Is there a gap in a qutrit chain with the move 02 ↔ 11?

Each site of an infinite chain has the states |0⟩, |1⟩, |2⟩, and H = Σhᵢ, where hᵢ acts on 2 consecutive sites as P₁ + P₂, with orthogonal projectors on
P₁: 2|02⟩ − |11⟩
P₂: the span of |10⟩, |22⟩
Bound Δ, the infimum of the positive spectrum over all finite defects and domain walls between zero-energy states.

All bounds are rounded outwards (lower ones down, upper ones up). The percentage width comes from the printed bounds, as does the percentage after “at least”, which is rounded down.

The moves conserve the count N(1) + 2N(2). Up to period 3, the repeating patterns on which no term acts are 0, 12 and 012.

Upper bounds. H maps a finite defect in such patterns only to other shapes and positions of it, and any positive level among these is at least Δ. A search of thousands of defects for low levels gave these examples:
- …000 201 000… and …000 1101 000… form a closed class, which stays in place. On it 5H = [[9,−2], [−2,11]]. Here the lowest level is (10 − √5)/5 ≤ 1.553.
- …000 2 000… and …000 11 000… form a closed class, which stays in place. On it 5H = [[4,−2], [−2,6]]. Here the lowest level is (5 − √5)/5 ≤ 0.5528.
- …000 22 000… and …000 112 000… form a closed class, which stays in place. On it 5H = [[9,−2], [−2,1]]. Here the lowest level is (5 − 2√5)/5 ≤ 0.105573.

On 3 sites, h₁+h₂ splits the strings on which it acts into connected classes:
002 011 (and 1 more with this spectrum): [[4,−2], [−2,1]]/5, eigenvalues 0, 1
010 (and 6 more with this spectrum): 1
020 110: [[4,−2], [−2,6]]/5, characteristic polynomial 5x² − 10x + 4, eigenvalues (5 − √5)/5, (5 + √5)/5
021 102 111: [[4,0,−2], [0,9,−2], [−2,−2,2]]/5, characteristic polynomial (x − 1)(25x² − 50x + 4), eigenvalues (5 − √21)/5, 1, (5 + √21)/5
022 112: [[9,−2], [−2,1]]/5, characteristic polynomial 5x² − 10x + 1, eigenvalues (5 − 2√5)/5, (5 + 2√5)/5
222: 2

Lower bounds. Let εₘ be the least nonzero level of m consecutive terms with open ends. Terms more than 1 apart commute, so their products are ≥ 0, and ‖h‖ ≤ 1. Squaring the block and adding its translates, as Knabe did, then gives Δ ≥ (mεₘ − 1)/(m − 1), which no length below makes positive. Gosset and Mozgunov's weights j(m + 1 − j) on the terms give (ε₇ − 1/12) at m = 7. More flexibly, a semidefinite program makes Σᵢⱼhᵢhⱼ/(m − |i − j|) − γΣhᵢ/m + Y⊗1 − 1⊗Y ≥ 0 on the block, where Y acts on the excited states of m − 1 terms, within each class of strings that they connect. Over all translates Y cancels and only distant products are missing, so H² ≥ γH and Δ ≥ γ.
m | largest matrix | εₘ ≥ | in the class of | Gosset–Mozgunov | unknowns in Y | γ | seconds
2 | 3 | 0.0834 | 021 | none | 3 | fails (≈ −0.40) | 0.03
3 | 5 | 0.0834 | 0021 | none | 22 | 0.105572 | 0.2
4 | 8 | 0.0834 | 00021 | none | – | not run | 0.04
5 | 13 | 0.0834 | 000021 | none | – | not run | 0.2
6 | 21 | 0.0834 | 0000021 | none | – | not run | 0.4
7 | 34 | 0.0834 | 00000021 | 0.0000666 | – | not run | 1

What mattered at m = 3. Each version of that inequality is limited by a worst block state (uncertified), whose products at distance 0, 1, … add up to about the best γ, in units of its energy. With Y = 0 it has ≈0, 50, 50% of its energy on successive terms (averaged over degenerate states), whereas Y forces equal shares.
version | % of its energy in the leading parts of h | products by distance | γ
Y = 0 | P₁: 52, P₂: 48 | 1.000, −1.375, ≈0 | none
no products beyond distance 1 | P₁: 51, P₂: 49 | 1.000, −1.281 | none
full | P₁: 50, P₂: 50 | 1.000, −0.894, ≈0 | 0.105572

So 0.105572 ≤ Δ ≤ 0.105573, a width of under 0.001% of the upper bound. The level ε₇ ≤ 0.0835, with ≈0, ≈0, ≈0, ≈0, ≈0, 50, 50% of its energy on successive terms (averaged over its degenerate states), lies at least 20% below Δ: the ends put it inside the bulk gap.